Going beyond T2′ by ruling out fractions of an electron

Example 1: TiP⁺ at 4.35 Å (singlet), in 6-31G

TiP⁺, with its nuclei 4.35 Å apart along z. We keep 8 electrons in 26 localized RHF/6-31G orbitals, and freeze 28 core electrons. They are 4 filled, 6 empty valence and 16 outer.

H is the Hamiltonian in these orbitals, defined by its integrals rounded to doubles, and E₀ is its lowest singlet energy, in this finite basis and not the continuum. Energies are in millihartree, measured from the Hartree–Fock energy, rounded to −1188.55961 hartree. Hartree–Fock means the solution that our iterations reach, which need not be the lowest. Bounds are proved, rounding errors included, and other numbers are only computed. The bounds are rounded outwards, and the windows between them come from the printed numbers, as do percentages. A solve can stop short of its optimum, usually by under 0.1 millihartree, so two solves of the same program can differ slightly.

A lower bound L comes from a semidefinite program that writes H − L as a sum of squares, plus terms that vanish at this electron number and spin. The P, Q and G conditions supply the squares O†O in which O is a sum of terms a_p a_q (P), of terms a†_p a†_q (Q), or of terms a†_p a_q and a constant (G). The T2′ condition supplies (C + u)†(C + u) + (C + v)(C + v)†, whose three-body parts cancel. Here C is a sum of cubic terms a†_p a_q a_r, and u and v are sums of single annihilators. We use the doublet part of T2′, in which C has spin ½ and is a sum of terms E_pq a_r, where E_pq = a†_p↑ a_q↑ + a†_p↓ a_q↓. The dual program minimizes the energy over one- and two-electron density matrices that give the vanishing terms a zero mean and no allowed square a negative one. No real state need have these relaxed density matrices.

An upper bound comes from a trial state, for which we try two or more choices of orbitals and starting point, suggested by a rough solve with T2′, and keep the most promising. Apart from the bound, we compute the state's second-order perturbation correction, from a random sample of its terms if there are too many to sum. After the rough solve, each solve starts near the trial state's density matrices or from an earlier solution, so a relaxed value that hardly affects the lower bound can stay too close to the trial state's.

A selected-CI trial state of about 200,000 determinants in natural orbitals gives E₀ ≤ −276.4, and second-order perturbation theory would lower its energy by 0.02. P, Q and G give E₀ ≥ −300.3, so the window between the bounds is 23.9 wide. Adding T2′ gives E₀ ≥ −283.6, a window of 7.2. The rest of T2′, and the T1 condition, whose C is a sum of terms a_p a_q a_r, would together add 0.2.

To see what the relaxed density matrices of T2′ still get wrong, we recombine the orbitals into orthonormal ones that each lie on one atom. An arrow gives the neighbour that a hybrid points to. Outer orbitals lie beyond the valence shells.
number | orbital | occupation in the trial state | relaxed
1 | dπ(Ti) | 1.00 | 0.46
2 | s(Ti) | 0.99 | 0.80
3 | p(P→Ti) | 0.98 | 0.97
4 | s(P) | 1.98 | 1.97
5 | p(P) | 1.00 | 0.99
6 | d(Ti) | 0.99 | 0.47
7 | dx²−y²(Ti) | 0.00 | 0.42
8 | dπ′(Ti) | 0.00 | 0.41
9 | d′(Ti) | 0.00 | 0.48
10 | p′(P) | 1.00 | 0.99
11–22 | outer(Ti) | 0.03 | 0.03
23–26 | outer(P) | 0.03 | 0.03

The number N_A of electrons in any set A of these orbitals has integer eigenvalues, so (N_A − k)(N_A − k − 1) ≥ 0 for every integer k. If N_A has the mean k + f, with 0 ≤ f < 1, this says that its variance is at least f(1 − f). That is a condition on the two-electron density matrix, but P, Q, G and T2′ don't always imply it. Where it fails, we let X be the sum of the most violated of these operators, and bound H − μX, which lies below H for μ ≥ 0. The bound is concave in μ, and its slope is minus the relaxed mean of X. So the first slope limits the gain, and the best μ is where that mean changes sign. We round the largest possible gains up.

Each of up to four rounds tests one or more sets that hold all the orbitals of an atom or a fragment. Later rounds skip those that were far from violated, but always keep the tightest. Each round also runs a local search over all sets from 300 random starts, but we list and use the set that this finds only if it is violated by at least 0.01, and by 15% more than the others. We start at the μ whose largest possible gain is about 45% of the distance from the bound to the trial energy with its second-order correction, and choose up to five more from the results so far and the distance that is left.

Round 1.
set | mean and variance in the trial state | relaxed | relaxed variance − f(1 − f)
A1 = {1, 2, 6–9, 11–22}, on Ti | 3.022, 0.041 | 3.060, 0.055 | 0.055 − 0.060·0.940 = −0.001
A2 = {1, 6–9, 12, 18–22}, found by a search | 2.004, 0.006 | 2.242, 0.068 | 0.068 − 0.242·0.758 = −0.115
Take X = (N_A2 − 2)(N_A2 − 3), whose relaxed mean is −0.115.
μ | largest possible gain | E₀ ≥ | gain | relaxed mean of N_A2 | of X
28 | 3.3 | −280.7 | 2.9 | 2.20 | −0.080
56 | 6.5 | −280.2 | 3.4 | 2.08 | 0.085
45 | 5.2 | −279.8 | 3.8 | 2.12 | 0.002
We keep μ = 45, which leaves a window of 3.4.

Round 2, keeping what we have subtracted so far.
set | mean and variance in the trial state | relaxed | relaxed variance − f(1 − f)
A1 | 3.022, 0.041 | 3.070, 0.045 | 0.045 − 0.070·0.930 = −0.020
A3 = {3–5, 10, 23–25}, found by a search | 4.970, 0.042 | 4.921, 0.048 | 0.048 − 0.921·0.079 = −0.025
Take X = (N_A1 − 3)(N_A1 − 4) + (N_A3 − 4)(N_A3 − 5), whose relaxed mean is −0.045.
μ | largest possible gain | E₀ ≥ | gain | relaxed mean of N_A1, N_A3 | of X
33 | 1.5 | −281.8 | −2.0 | 2.99, 5.00 | 0.200
19 | 0.9 | −280.1 | −0.3 | 3.03, 4.97 | 0.066
8.6 | 0.4 | −279.7 | 0.1 | 3.04, 4.95 | 0.014
No try gains enough to keep, so we stop.
The best μ is smaller than any of these, and could gain at most 0.4.

So the best try gives −279.7 ≤ E₀ ≤ −276.4, and these inequalities have closed 54% of the window that T2′ left.

Example 2: the anion H₂OP⁻ (SMILES O[PH-]) with its O–P bond stretched to 3.00 Å, in 6-31G

The definitions and methods carry over from above, with every symbol now referring to this example.

The anion H₂OP⁻ (SMILES O[PH-]), with its O–P bond stretched from 1.72 to 3.00 Å. Its nuclei are fixed at these points, in Å:
O −0.178 0.065 −1.905
P 0.046 −0.125 1.081
H3 0.71 0.099 −2.27
H4 0.029 1.25 1.298
We keep 14 electrons in 20 localized RHF/6-31G orbitals, and freeze 12 core electrons. They are 7 filled, 3 empty valence and 10 outer.

Energies are in millihartree, measured from the Hartree–Fock energy, rounded to −416.54398 hartree.

A selected-CI trial state of about 1 million determinants in localized orbitals gives E₀ ≤ −221.2, and second-order perturbation theory would lower its energy by 0.29. P, Q and G give E₀ ≥ −277.1, so the window between the bounds is 55.9 wide. Adding T2′ gives E₀ ≥ −228.3, a window of 7.1. The rest of T2′, and the T1 condition, whose C is a sum of terms a_p a_q a_r, would together add 3.8.

To see what the relaxed density matrices of T2′ still get wrong, we recombine the orbitals into orthonormal ones that each lie on one atom.
number | orbital | occupation in the trial state | relaxed
1 | sp(O) | 1.97 | 1.97
2 | p(O) | 1.98 | 1.95
3 | p(O→P) | 1.36 | 1.40
4 | p(P→O) | 0.65 | 0.69
5 | sp(O→H3) | 1.27 | 1.26
6 | s(H3) | 0.73 | 0.74
7 | s(P) | 1.97 | 1.96
8 | p(P) | 1.97 | 1.92
9 | sp(P→H4) | 0.95 | 0.95
10 | s(H4) | 1.05 | 1.05
11–14 | outer(O) | 0.05 | 0.06
15–18 | outer(P) | 0.05 | 0.05
19 | outer(H3) | 0.00 | 0.00
20 | outer(H4) | 0.00 | 0.00

Round 1.
set | mean and variance in the trial state | relaxed | relaxed variance − f(1 − f)
A1 = {1–3, 5, 6, 11–14, 19}, on O and H3 | 7.364, 0.249 | 7.377, 0.167 | 0.167 − 0.377·0.623 = −0.068
A2 = {1–3, 5, 11–14}, on O | 6.630, 0.581 | 6.637, 0.522 | 0.522 − 0.637·0.363 = 0.291
A3 = {4, 7–9, 15–18}, on P | 5.582, 0.631 | 5.568, 0.556 | 0.556 − 0.568·0.432 = 0.311
Take X = (N_A1 − 7)(N_A1 − 8), whose relaxed mean is −0.068.
μ | largest possible gain | E₀ ≥ | gain | relaxed mean of N_A1 | of X
44 | 3.0 | −226.3 | 2.0 | 7.36 | −0.025
76 | 5.2 | −225.8 | 2.5 | 7.35 | 0.003
We keep μ = 76, which leaves a window of 4.6.

Round 2, keeping what we have subtracted so far.
set | mean and variance in the trial state | relaxed | relaxed variance − f(1 − f)
A1 | 7.364, 0.249 | 7.350, 0.231 | 0.231 − 0.350·0.650 = 0.004
A2 | 6.630, 0.581 | 6.616, 0.564 | 0.564 − 0.616·0.384 = 0.327
Too little violation is left in these sets to be worth another round.

So the best try gives E₀ ≥ −225.8, and these inequalities have closed 35% of the window that T2′ left. Using T1 and the rest of T2′ instead does better, and gives −224.5 ≤ E₀ ≤ −221.2. We haven't combined the two.

Example 3: MgP⁺ at 4.55 Å (singlet), in 6-31G**

The definitions and methods carry over from above, with every symbol now referring to this example.

MgP⁺, with its nuclei 4.55 Å apart along z. We keep 6 electrons in 26 localized RHF/6-31G** orbitals, and freeze 20 core electrons. They are 3 filled, 5 empty valence and 18 outer.

Energies are in millihartree, measured from the Hartree–Fock energy, rounded to −539.88122 hartree.

A selected-CI trial state of about 200,000 determinants in atom-centred orbitals gives E₀ ≤ −173.3, and second-order perturbation theory would lower its energy by less than 0.01. P, Q and G give E₀ ≥ −219.7, so the window between the bounds is 46.4 wide. Adding T2′ gives E₀ ≥ −181.9, a window of 8.6. The rest of T2′, and the T1 condition, whose C is a sum of terms a_p a_q a_r, would together add 1.7.

To see what the relaxed density matrices of T2′ still get wrong, we recombine the orbitals into orthonormal ones that each lie on one atom.
number | orbital | occupation in the trial state | relaxed
1 | s(Mg) | 0.96 | 1.07
2 | p(P→Mg) | 1.39 | 1.09
3 | s(P) | 1.94 | 1.93
4 | px(P) | 0.99 | 0.86
5 | pz(Mg) | 0.08 | 0.08
6 | py(Mg) | 0.00 | 0.02
7 | px(Mg) | 0.00 | 0.02
8 | py(P) | 0.54 | 0.84
9–17 | outer(Mg) | 0.02 | 0.01
18–26 | outer(P) | 0.07 | 0.08

Round 1.
set | mean and variance in the trial state | relaxed | relaxed variance − f(1 − f)
A1 = {1, 5–7, 9–17}, on Mg | 1.066, 0.068 | 1.204, 0.050 | 0.050 − 0.204·0.796 = −0.112
Take X = (N_A1 − 1)(N_A1 − 2), whose relaxed mean is −0.112.
μ | largest possible gain | E₀ ≥ | gain | relaxed mean of N_A1 | of X
34 | 3.9 | −179.7 | 2.2 | 1.11 | −0.021
46 | 5.2 | −179.5 | 2.4 | 1.09 | −0.007
54 | 6.1 | −179.4 | 2.5 | 1.09 | −0.003
61 | 6.9 | −179.4 | 2.5 | 1.08 | 0.000
We keep μ = 61, which leaves a window of 6.1.

Round 2, keeping what we have subtracted so far.
set | mean and variance in the trial state | relaxed | relaxed variance − f(1 − f)
A1 | 1.066, 0.068 | 1.083, 0.076 | 0.076 − 0.083·0.917 = 0.000
Too little violation is left in these sets to be worth another round.

So the best try gives −179.4 ≤ E₀ ≤ −173.3, and these inequalities have closed 29% of the window that T2′ left.

Example 4: H₇⁻ on a square lattice with spacing 2.30 Å (singlet), in 6-31G

The definitions and methods carry over from above, with every symbol now referring to this example.

H₇⁻, on the sites (0,0), (1,0), (1,1), (2,0), (3,0), (4,0), (5,0) of a square lattice with spacing 2.30 Å. Its nuclei are fixed at these points, in Å:
H1 −0.689 −5.222 0
H2 −0.531 −2.928 0
H3 1.763 −3.086 0
H4 −0.373 −0.633 0
H5 −0.215 1.662 0
H6 −0.057 3.956 0
H7 0.101 6.251 0
We keep all 8 electrons in 14 localized RHF/6-31G orbitals. They are 4 filled, 3 empty valence and 7 outer.

Energies are in millihartree, measured from the Hartree–Fock energy, rounded to −3.15596 hartree.

A selected-CI trial state of about 200,000 determinants in atom-centred orbitals gives E₀ ≤ −350.7, and second-order perturbation theory would lower its energy by 0.01. P, Q and G give E₀ ≥ −401.1, so the window between the bounds is 50.4 wide. Adding T2′ gives E₀ ≥ −376.0, a window of 25.3. The rest of T2′, and the T1 condition, whose C is a sum of terms a_p a_q a_r, would together add 14.6.

To see what the relaxed density matrices of T2′ still get wrong, we recombine the orbitals into orthonormal ones that each lie on one atom.
number | orbital | occupation in the trial state | relaxed
1 | s(H1) | 1.12 | 1.12
2 | s(H2) | 1.18 | 1.17
3 | s(H3) | 1.07 | 1.08
4 | s(H4) | 1.22 | 1.11
5 | s(H5) | 1.18 | 1.12
6 | s(H6) | 1.11 | 1.18
7 | s(H7) | 1.06 | 1.15
8 | outer(H1) | 0.01 | 0.01
9 | outer(H2) | 0.01 | 0.01
10 | outer(H3) | 0.01 | 0.01
11 | outer(H4) | 0.01 | 0.01
12 | outer(H5) | 0.01 | 0.01
13 | outer(H6) | 0.01 | 0.01
14 | outer(H7) | 0.01 | 0.01

Round 1.
set | mean and variance in the trial state | relaxed | relaxed variance − f(1 − f)
A1 = {1, 8}, on H1 | 1.125, 0.137 | 1.132, 0.145 | 0.145 − 0.132·0.868 = 0.030
A2 = {2, 9}, on H2 | 1.194, 0.236 | 1.185, 0.230 | 0.230 − 0.185·0.815 = 0.079
A3 = {3, 10}, on H3 | 1.075, 0.089 | 1.090, 0.112 | 0.112 − 0.090·0.910 = 0.030
A4 = {4, 11}, on H4 | 1.231, 0.249 | 1.114, 0.160 | 0.160 − 0.114·0.886 = 0.059
A5 = {5, 12}, on H5 | 1.192, 0.223 | 1.125, 0.169 | 0.169 − 0.125·0.875 = 0.060
A6 = {6, 13}, on H6 | 1.114, 0.171 | 1.195, 0.226 | 0.226 − 0.195·0.805 = 0.069
A7 = {7, 14}, on H7 | 1.070, 0.097 | 1.159, 0.170 | 0.170 − 0.159·0.841 = 0.036
A8 = {5–7, 11, 13, 14}, found by a search | 3.378, 0.254 | 3.478, 0.095 | 0.095 − 0.478·0.522 = −0.155
Take X = (N_A8 − 3)(N_A8 − 4), whose relaxed mean is −0.155.
μ | largest possible gain | E₀ ≥ | gain | relaxed mean of N_A8 | of X
73 | 11.4 | −369.1 | 6.9 | 3.46 | −0.020
92 | 14.3 | −369.2 | 6.8 | 3.46 | 0.032
We keep μ = 73, which leaves a window of 18.4.

Round 2, keeping what we have subtracted so far.
set | mean and variance in the trial state | relaxed | relaxed variance − f(1 − f)
A1 | 1.125, 0.137 | 1.141, 0.151 | 0.151 − 0.141·0.859 = 0.030
A2 | 1.194, 0.236 | 1.152, 0.210 | 0.210 − 0.152·0.848 = 0.081
A3 | 1.075, 0.089 | 1.074, 0.099 | 0.099 − 0.074·0.926 = 0.030
A4 | 1.231, 0.249 | 1.169, 0.210 | 0.210 − 0.169·0.831 = 0.070
A5 | 1.192, 0.223 | 1.171, 0.211 | 0.211 − 0.171·0.829 = 0.069
A6 | 1.114, 0.171 | 1.135, 0.185 | 0.185 − 0.135·0.865 = 0.068
A7 | 1.070, 0.097 | 1.159, 0.169 | 0.169 − 0.159·0.841 = 0.035
A9 = {4–7, 12–14}, found by a search | 4.596, 0.258 | 4.624, 0.100 | 0.100 − 0.624·0.376 = −0.135
Take X = (N_A9 − 4)(N_A9 − 5), whose relaxed mean is −0.135.
μ | largest possible gain | E₀ ≥ | gain | relaxed mean of N_A9 | of X
61 | 8.3 | −364.9 | 4.2 | 4.71 | 0.013
34 | 4.6 | −365.7 | 3.4 | 4.67 | −0.060
We keep μ = 61, which leaves a window of 14.2.

Round 3, keeping what we have subtracted so far.
set | mean and variance in the trial state | relaxed | relaxed variance − f(1 − f)
A1 | 1.125, 0.137 | 1.096, 0.116 | 0.116 − 0.096·0.904 = 0.029
A2 | 1.194, 0.236 | 1.125, 0.194 | 0.194 − 0.125·0.875 = 0.085
A3 | 1.075, 0.089 | 1.060, 0.086 | 0.086 − 0.060·0.940 = 0.030
A4 | 1.231, 0.249 | 1.190, 0.225 | 0.225 − 0.190·0.810 = 0.071
A5 | 1.192, 0.223 | 1.201, 0.225 | 0.225 − 0.201·0.799 = 0.064
A6 | 1.114, 0.171 | 1.138, 0.186 | 0.186 − 0.138·0.862 = 0.067
A7 | 1.070, 0.097 | 1.190, 0.187 | 0.187 − 0.190·0.810 = 0.033
A10 = {6, 7, 13, 14}, found by a search | 2.184, 0.168 | 2.328, 0.114 | 0.114 − 0.328·0.672 = −0.106
Take X = (N_A10 − 2)(N_A10 − 3), whose relaxed mean is −0.106.
μ | largest possible gain | E₀ ≥ | gain | relaxed mean of N_A10 | of X
60 | 6.4 | −363.2 | 1.7 | 2.24 | 0.048
30 | 3.2 | −363.0 | 1.9 | 2.27 | −0.026
47 | 5.0 | −362.8 | 2.1 | 2.24 | 0.015
We keep μ = 47, which leaves a window of 12.1.

Round 4, keeping what we have subtracted so far.
set | mean and variance in the trial state | relaxed | relaxed variance − f(1 − f)
A1 | 1.125, 0.137 | 1.129, 0.140 | 0.140 − 0.129·0.871 = 0.028
A2 | 1.194, 0.236 | 1.145, 0.208 | 0.208 − 0.145·0.855 = 0.084
A3 | 1.075, 0.089 | 1.080, 0.102 | 0.102 − 0.080·0.920 = 0.028
A4 | 1.231, 0.249 | 1.205, 0.231 | 0.231 − 0.205·0.795 = 0.068
A5 | 1.192, 0.223 | 1.197, 0.226 | 0.226 − 0.197·0.803 = 0.068
A6 | 1.114, 0.171 | 1.116, 0.174 | 0.174 − 0.116·0.884 = 0.071
A7 | 1.070, 0.097 | 1.128, 0.143 | 0.143 − 0.128·0.872 = 0.031
A11 = {1, 6–9, 13, 14}, found by a search | 3.320, 0.263 | 3.382, 0.214 | 0.214 − 0.382·0.618 = −0.022
Take X = (N_A11 − 3)(N_A11 − 4), whose relaxed mean is −0.022.
μ | largest possible gain | E₀ ≥ | gain | relaxed mean of N_A11 | of X
240 | 5.3 | −1803.8 | −1441.0 | 7.87 | 19.165
160 | 3.6 | −838.5 | −475.7 | 0.10 | 11.758
120 | 2.7 | −428.0 | −65.2 | 3.56 | 2.924
97 | 2.2 | −393.6 | −30.8 | 3.49 | 1.005
65 | 1.5 | −370.4 | −7.6 | 3.39 | 0.410
44 | 1.0 | −365.0 | −2.2 | 3.36 | 0.149
No try gains enough to keep, so we stop.
The best μ is smaller than any of these, and could gain at most 1.0.

So the best try gives E₀ ≥ −362.8, and these inequalities have closed 52% of the window that T2′ left. Using T1 and the rest of T2′ instead does better, and gives −361.4 ≤ E₀ ≤ −350.7. We haven't combined the two.

Example 5: CrH₆ with its Cr–H2, Cr–H3, Cr–H4, Cr–H5, Cr–H6 and Cr–H7 bonds stretched to 3.25 Å (singlet), in 6-31G

The definitions and methods carry over from above, with every symbol now referring to this example.

CrH₆, octahedral at the metal, with its Cr–H2, Cr–H3, Cr–H4, Cr–H5, Cr–H6 and Cr–H7 bonds stretched from 1.65 to 3.25 Å. Its nuclei are fixed at these points, in Å:
Cr 0 0 0
H2 0 0 3.25
H3 0 0 −3.25
H4 0 3.25 0
H5 0 −3.25 0
H6 −3.25 0 0
H7 3.25 0 0
We keep 12 electrons in 30 localized RHF/6-31G orbitals, and freeze 18 core electrons. They are 6 filled, 6 empty valence and 18 outer.

Energies are in millihartree, measured from the Hartree–Fock energy, rounded to −1045.56118 hartree.

A selected-CI trial state of about 1 million determinants in atom-centred orbitals gives E₀ ≤ −655.0, and second-order perturbation theory would lower its energy by 8.0. P, Q and G give E₀ ≥ −777.6, so the window between the bounds is 122.6 wide. Adding T2′ gives E₀ ≥ −729.6, a window of 74.6. The rest of T2′, and the T1 condition, whose C is a sum of terms a_p a_q a_r, would together add 4.2.

To see what the relaxed density matrices of T2′ still get wrong, we recombine the orbitals into orthonormal ones that each lie on one atom.
number | orbital | occupation in the trial state | relaxed
1 | dz²(Cr) | 1.00 | 0.88
2 | dx²−y²(Cr) | 1.00 | 0.88
3 | s(Cr) | 1.74 | 1.10
4 | s(H4) | 0.98 | 1.03
5 | s(H5) | 0.98 | 1.03
6 | s(H2) | 0.99 | 1.03
7 | s(H3) | 0.99 | 1.03
8 | s(H6) | 0.98 | 1.03
9 | s(H7) | 0.98 | 1.03
10 | dxy(Cr) | 0.00 | 0.87
11 | dyz(Cr) | 0.99 | 0.87
12 | dxz(Cr) | 0.99 | 0.87
13–24 | outer(Cr) | 0.31 | 0.30
25 | outer(H2) | 0.01 | 0.01
26 | outer(H3) | 0.01 | 0.01
27 | outer(H4) | 0.01 | 0.01
28 | outer(H5) | 0.01 | 0.01
29 | outer(H6) | 0.01 | 0.01
30 | outer(H7) | 0.01 | 0.01

Round 1.
set | mean and variance in the trial state | relaxed | relaxed variance − f(1 − f)
A1 = {1–3, 10–24}, on Cr | 6.030, 0.321 | 5.773, 0.557 | 0.557 − 0.773·0.227 = 0.382
A2 = {6, 25}, on H2 | 0.999, 0.073 | 1.038, 0.124 | 0.124 − 0.038·0.962 = 0.087
A3 = {7, 26}, on H3 | 0.999, 0.073 | 1.038, 0.124 | 0.124 − 0.038·0.962 = 0.087
A4 = {4, 27}, on H4 | 0.993, 0.066 | 1.038, 0.124 | 0.124 − 0.038·0.962 = 0.087
A5 = {5, 28}, on H5 | 0.993, 0.066 | 1.038, 0.124 | 0.124 − 0.038·0.962 = 0.087
A6 = {8, 29}, on H6 | 0.992, 0.065 | 1.038, 0.124 | 0.124 − 0.038·0.962 = 0.087
A7 = {9, 30}, on H7 | 0.992, 0.065 | 1.038, 0.124 | 0.124 − 0.038·0.962 = 0.087
A8 = {1, 2, 10–12, 20–24}, found by a search | 4.001, 0.011 | 4.397, 0.039 | 0.039 − 0.397·0.603 = −0.200
Take X = (N_A8 − 4)(N_A8 − 5), whose relaxed mean is −0.200.
μ | largest possible gain | E₀ ≥ | gain | relaxed mean of N_A8 | of X
150 | 30.0 | −881.5 | −151.9 | 1.98 | 8.103
130 | 26.0 | −772.3 | −42.7 | 3.07 | 3.376
110 | 22.0 | −732.9 | −3.3 | 3.83 | 0.981
89 | 17.8 | −721.7 | 7.9 | 4.14 | 0.232
66 | 13.2 | −719.8 | 9.8 | 4.27 | −0.028
We keep μ = 66, which leaves a window of 64.8.

Round 2, keeping what we have subtracted so far.
set | mean and variance in the trial state | relaxed | relaxed variance − f(1 − f)
A2 | 0.999, 0.073 | 1.041, 0.123 | 0.123 − 0.041·0.959 = 0.084
A3 | 0.999, 0.073 | 1.041, 0.123 | 0.123 − 0.041·0.959 = 0.084
A4 | 0.993, 0.066 | 1.041, 0.123 | 0.123 − 0.041·0.959 = 0.084
A5 | 0.993, 0.066 | 1.041, 0.123 | 0.123 − 0.041·0.959 = 0.084
A6 | 0.992, 0.065 | 1.040, 0.122 | 0.122 − 0.040·0.960 = 0.084
A7 | 0.992, 0.065 | 1.040, 0.122 | 0.122 − 0.040·0.960 = 0.084
A9 = {1, 11, 12, 21–23}, found by a search | 2.998, 0.006 | 2.560, 0.155 | 0.155 − 0.560·0.440 = −0.091
Take X = (N_A9 − 2)(N_A9 − 3), whose relaxed mean is −0.091.
μ | largest possible gain | E₀ ≥ | gain | relaxed mean of N_A9 | of X
280 | 25.5 | −9301.1 | −8581.3 | 11.98 | 89.731
180 | 16.4 | −2282.3 | −1562.5 | 5.99 | 11.966
49 | 4.5 | −770.8 | −51.0 | 2.98 | 5.664
39 | 3.6 | −738.9 | −19.1 | 2.49 | 1.638
26 | 2.4 | −725.3 | −5.5 | 2.47 | 0.664
16 | 1.5 | −720.7 | −0.9 | 2.52 | 0.266
No try gains enough to keep, so we stop.
The best μ is smaller than any of these, and could gain at most 1.5.

So the best try gives −719.8 ≤ E₀ ≤ −655.0, and these inequalities have closed 13% of the window that T2′ left.